50 spins with all-to-all anisotropic exchange: bounds from sums of squares

50 spins ½ in a fully symmetric state have ferromagnetic couplings along x and ferromagnetic ones along y, in a field (10, 0, 50). On the 51 states of S = 25, with [S_x, S_y] = iS_z,
H = −2 S_x² − 3 S_y² − 10 S_x − 50 S_z.
Bound the lowest eigenvalue E.

Bounds are rounded outwards (lower ones down, upper ones up). Gaps and percentages come from the printed numbers, unless stated otherwise.

A coherent state along the unit vector n has ⟨S_x²⟩ = 612.5 n_x² + 12.5, so ⟨H⟩ = −1225 n_x² − 1837.5 n_y² − 250 n_x − 1250 n_z − 62.5. At n = (0.2, √0.8444, 0.34), E ≤ −2138.08. At the unrounded minimum the curvatures of ⟨H⟩/S are 46.54 and 130.4, so harmonic fluctuations would lower its −2138.095 by (√130.4 − √46.54)²/4, to −2143.379 (uncertified). With m the projection on the unrounded best n, the states m = 24 and 23 lie 88.5 and 174 above m = 25, and |⟨25|H|23⟩| ≈ 30.0. Mixing m ≥ 23 gives E ≤ −2143.130, m ≥ 21 gives E ≤ −2143.585, m ≥ 17 gives E ≤ −2143.643 and m ≥ 9 gives E ≤ −2143.644.

Berezin–Lieb. H is an integral over coherent-state projectors, which resolve the identity, of a function found by S_x → 26 n_x and S_x² → 26·26.5 n_x² − 13. So E is at least that function's minimum on the sphere. The function is −1378 n_x² − 2067 n_y² − 260 n_x − 1300 n_z + 65. Adding 2067 (n² − 1) and completing squares, E ≥ 65 − 2067 − 130²/689 − 650²/2067 ≥ −2230.94.

Real squares. Adding 3 times the Casimir S_x² + S_y² + S_z² = 650 gives H + 1950 = S_x² + 3 S_z² − 10 S_x − 50 S_z. Completing each square, E ≥ −1950 − 5² − 25²/3 ≥ −2183.34. Equality would need the sharp values S_x = 5 and S_z ≈ 8.33, against ΔS_x ΔS_y ≥ |⟨S_z⟩|/2 ≈ 4.165. Complex squares A†A, with A linear in the spin, could also use the commutators, but here the best of them give only −2183.27.

Diagonalization gives E ≤ −2143.64422, which is about 5.55 below the best coherent state's −2138.095. Gaps are shares of that 5.55. The harmonic estimate is too high by 4.8%. The best sums of squares of polynomials of degree d in the spin give these bounds, beside the (uncertified) moments of their dual solutions. Each row has its own certificate, which isn't printed.
d | operators | E ≥ | gap | ⟨S_x²⟩ | ⟨S_y²⟩ | ⟨S_z²⟩ | ⟨S_x⟩ | ⟨S_z⟩ | time
1 | 4 | −2183.26839 | 714% | 24.96 | 555.61 | 69.43 | 4.99 | 8.33 | 20 ms
2 | 9 | −2143.91142 | 4.8% | 47.76 | 524.80 | 77.45 | 5.22 | 8.44 | 60 ms
3 | 16 | −2143.64628 | 0.037% | 47.13 | 525.15 | 77.72 | 5.20 | 8.44 | 0.2 s
4 | 25 | −2143.64430 | 0.0014% | 47.12 | 525.16 | 77.72 | 5.20 | 8.44 | 0.5 s
exact | – | −2143.64423 | – | 47.12 | 525.16 | 77.72 | 5.20 | 8.44 | –

For other spins, with the linear terms multiplied by S/25, the energy, that scale and each method's gap are below. The row S = 25 uses the figures above, and the others unrounded ones.
S | E ≤ | scale | Berezin–Lieb | real squares | d = 1 | d = 2
6 | −130.28 | 1.62 | 1371% | 564% | 561% | 12%
25/2 | −544.85 | 2.84 | 1570% | 694% | 692% | 10%
25 | −2143.64 | 5.55 | 1573% | 715% | 714% | 4.8%
50 | −8503.74 | 11.0 | 1571% | 725% | 724% | 2.3%
100 | −33873.94 | 21.9 | 1569% | 729% | 729% | 1.1%